How low can the lattice energy of rigid-ion BaFI be, over all crystal structures?

Ions are modelled as classical hard spheres with central point charges: Ba²⁺ of radius 1.4 Å, F⁻ of radius 1.35 Å and I⁻ of radius 2.2 Å. Two ions that don't overlap have the energy Z_i Z_j/r, with r in Å, so the unit is e²/(4πε₀ Å), about 14.4 eV. The radii only define a model, which needn't reproduce a real compound. Bound E₀, the infimum of the Ewald energy per formula unit over all periodic arrangements with the composition BaFI, at any density and with any cell.

Bounds are rounded outwards (lower ones down, upper ones up), and the separate crystals' energies up. Gaps come from the printed bounds, as does the final percentage saved, which is rounded up.

Onsager spreads each charge over its ion's surface. By Newton's theorem no pair energy changes, and the total with the self-energies Z²/(2R) is a nonnegative field energy. So E₀ ≥ −(4/1.4 + 1/1.35 + 1/2.2)/2 ≈ −(2.8571 + 0.7407 + 0.4545)/2 ≥ −2.027. Shells of like sign may overlap, since that only lowers their repulsion. So the cations' shells can grow by δ if the anions' shrink by δ. The best δ solves 4/(1.4 + δ)² = 1/(1.35 − δ)² + 1/(2.2 − δ)², and δ = 0.35 gives E₀ ≥ −(4/1.75 + 1/1 + 1/1.85)/2 ≈ −(2.2857 + 1 + 0.5405)/2 ≥ −1.914.

The contact distances are Ba–Ba 2.8, Ba–F 2.75, Ba–I 3.6, F–F 2.7, F–I 3.55, I–I 4.4, and the radius ratios are 1.04 and 0.64. Each structure type (or its antitype) below has its free parameters tuned within a range and is shrunk until ions touch. Only the nearest shells are listed.
type | F around Ba | I around Ba | touching, to 0.5% | volume (Å³) | E, at most
PbFCl (c/a = 1.7) | 4 at 2.75, 8 at 5.51 | 4 at 3.60, 1 at 4.00 | Ba–F, Ba–I, F–I, I–I | 92.1 | −1.6241
half-Heusler | 4 at 3.60, 12 at 6.89 | 4 at 3.60, 12 at 6.89 | Ba–I | 144 | −1.3996
The first is P4/nmm (origin choice 1) with a = 4.772 and c/a = 1.695, Ba at (0, 1/2, 0.169), F at (0, 0, 0), I at (0, 1/2, 0.675). Separate crystals, (1/2) BaF₂ (fluorite type, −1.83228 each) + (1/2) BaI₂ (rutile type, −1.33615 each), give −1.5842.
The PbFCl type lies 0.2899 above the better smearing bound. No shells overlap in it, so all of that is field energy.

More generally, replace each pair energy by a smooth h_ij(r) that is no larger beyond contact. If the matrix of Fourier transforms ĥ_ij(k) is positive semidefinite, the sum of h over all pairs and self-pairs is a sum of squares over k, so E₀ ≥ −[h_BaBa(0) + h_FF(0) + h_II(0)]/2. A semidefinite program takes h_ij as a Gaussian-smoothed pair energy plus a polynomial in r² times a Gaussian, and interval arithmetic verifies it. Its dual is the relaxed optimum, a set of neighbour shells (uncertified, and counted only above 0.02 neighbours) that no crystal need have. Gaps are relative to the best lattice energy found.
method | F touching Ba | I touching Ba | h_BaBa(0), h_FF(0), h_II(0) | lower bound | gap | seconds (per Gaussian width)
ionic radii | – | – | 2.857, 0.741, 0.455 | −2.027 | 25% | –
shifted radii | – | – | 2.286, 1.000, 0.541 | −1.914 | 18% | –
degree 3 | 8.09 | 4.73 | 2.129, 0.919, 0.489 | −1.769 | 8.9% | 0.4
degree 7 | 7.04 | 4.09 | 2.0704, 0.8943, 0.4841 | −1.725 | 6.2% | 0.7
degree 15 | 6.93 | 3.9 | 2.0753, 0.8856, 0.4804 | −1.7207 | 5.9% | 1.2
degree 23 | 6.92 | 3.9 | 2.0754, 0.8854, 0.4804 | −1.7206 | 5.9% | 2.6
So −1.7206 ≤ E₀ ≤ −1.6241.

nearest shells | relaxed optimum | PbFCl type
Ba around Ba | 12.3 at 4.36, 13.3 at 6.80 | 4 at 4.34, 4 at 4.77
F around Ba | 6.92 at 2.75, 15.1 at 5.10 | 4 at 2.75, 8 at 5.51
I around Ba | 3.9 at 3.60, 7.08 at 6.18 | 4 at 3.60, 1 at 4.00
F around F | 6.83 at 2.70, 16.7 at 4.45 | 4 at 3.37, 4 at 4.77
I around F | 4.23 at 3.63, 8.18 at 5.45 | 4 at 3.55, 12 at 5.95–5.96
I around I | 0.55 at 5.05, 3.92 at 6.02 | 4 at 4.40, 4 at 4.77
Without the hard cores between like charges, the gap grows by less than a hundredth of itself.

So forming BaFI from the separate crystals above can save at most 8.7% of their lattice energy.